Exactly solvable pieces for the spin-1 Heisenberg model on a planar tiling (4³; 4¹²), J = (1, 1)

Spins 1 sit on an infinite planar tiling with the polygons (4³; 4¹²) around its vertices. Its 2D cell has nine sites (A, B1 to B6, C1, C2), and B1(1,0) is B1 shifted by (1,0) cells. Each cell's 18 bonds form two symmetry classes:
class 1, J₁ = 1: A–B1, A–B1(1,0), A–B2, A–B2(−1,0), A–B3, A–B3(0,1), A–B4, A–B4(−1,1), A–B5, A–B5(1,−1), A–B6, A–B6(0,1) (making a connected net)
class 2, J₂ = 1: B1–C1, B2–C2(0,1), B3–C2, B4–C2, B5–C1(0,1), B6–C1 (making three-arm stars)
H = Σ J Sᵢ·Sⱼ counts each bond once, with ħ = 1. Bound the ground-state energy per site, e.

Decimal bounds are rounded outwards (lower ones down, upper ones up). Gaps and percentages come from the printed numbers.

Let cₖ be the mean of ⟨S·S⟩ over class k. The classes have 4/3 and 2/3 bonds per site, so e = (4/3)c₁ + (2/3)c₂. An operator inequality on a small piece, averaged over its symmetry copies, constrains c₁ and c₂ in any state. Minimizing e under such constraints gives a lower bound. A piece's sites are numbered as listed, and a sum of spins shares its letter with its quantum number.

Single bonds allow −2 ≤ c₁, c₂ ≤ 1, so e ≥ −4, with the optimum c = (−2, −2).

Stars.
(a) On the three-arm star {C1, B1, B6, B5(0,−1)}, K = S₂+S₃+S₄ and T = S₁+K give S₁·K = (1/2)T(T+1) − (1/2)K(K+1) − 1, with minimum −4 at (K, T) = (3, 2) (next −3 at (2, 1), then −2 at (1, 0)). Its three bonds of class 2 give 3c₂ ≥ −4, which the last optimum's −6 violates.
(b) On the twelve-arm star {A, B1, B2, B3, B4, B5, B6, B1(1,0), B2(−1,0), B3(0,1), B6(0,1), B4(−1,1), B5(1,−1)}, K = S₂+…+S₁₃ and T = S₁+K give S₁·K = (1/2)T(T+1) − (1/2)K(K+1) − 1, with minimum −13 at (K, T) = (12, 11) (next −12 at (11, 10), then −11 at (10, 9)). Its twelve bonds of class 1 give 12c₁ ≥ −13, which the last optimum's −24 violates.
By (a) and (b), e = (2/9)(3c₂) + (1/9)(12c₁) ≥ −8/9 − 13/9 = −7/3, now at c = (−13/12, −4/3).

Complete multipartite pieces.
(c) On the square {A, C1, B1, B6} (opposite corners first), K = S₁+S₂, L = S₃+S₄ and T = K+L give K·L = (1/2)T(T+1) − (1/2)L(L+1) − (1/2)K(K+1), with minimum −6 at (K, L, T) = (2, 2, 0) (next −5 at (2, 2, 1)). Its bonds 1–3, 1–4 (class 1) and 2–3, 2–4 (class 2) give 2c₁ + 2c₂ ≥ −6, which the last optimum's −29/6 satisfies.
They gain nothing, as c = (−13/12, −4/3) still satisfies both inequalities kept for these pieces. The other is 4c₁ ≥ −6, from equal weights on the square {A, A(1,0), B2, B1(1,0)} (opposite corners first).

Trial states give upper bounds.
Put B1, B2, B3, B4, B5 and B6 down and A, C1 and C2 up in every cell. Then 12 of 12 and 6 of 6 bonds are antiparallel, so c = (−1, −1) and e ≤ −2.
On each antiparallel bond, with i up and j down, now apply exp(−2iθ SˣᵢSʸⱼ), and write s = sin θ, u = cos θ. These gates commute, and a partner of spin S shortens a site's mean spin by u^(2S). Summing 2S over a site's partners gives m = 24 (A) and 6 (B1, B2, B3, B4, B5, B6, C1, C2). With g = uᵐ⁻¹, a gated bond's ⟨S·S⟩ is multiplied by gᵢgⱼ + s(gᵢ + gⱼ):
  c₁ = −u²⁸ − su⁵ − su²³
  c₂ = −u¹⁰ − 2su⁵
At s = 0.09, c ≈ (−1.0625, −1.1365) and e ≤ −2.1743.

Each row keeps the pieces above it, except in the last column. Gaps run from the exact fractions above to the −2.1743 of the gated state, relative to its magnitude.
pieces added | inequalities kept for these pieces (the strongest for each left side) | e ≥ | gap | e ≥ from these and single bonds
single bonds | 4 | −4.0000 | 84% | −4.0000
stars | 4 | −2.3334 | 7.3% | −2.3334
complete multipartite pieces | 2 | −2.3334 | 7.3% | −3.0000
The last column also rests on:
  for complete multipartite pieces, e = (1/3)(2c₁ + 2c₂) + (1/6)(4c₁) ≥ −2 − 1 = −3
Of the inequalities kept in all rows together, two aren't printed above, as no bound in the table needs them.

So −2.3334 ≤ e ≤ −2.1743. The gated state leaves slack 0.5905 in (a) and 0.2500 in (b). Multiplied by 2/9 and 1/9, that is 82.5% and 17.5% of the gap of 0.1591. With e ≤ −2.1743, single bonds and the lettered inequalities force −1.084 ≤ c₁ ≤ −0.964; −1.334 ≤ c₂ ≤ −1.094. Separable pairs have c₂ ≥ −1, so there are entangled bonds in class 2.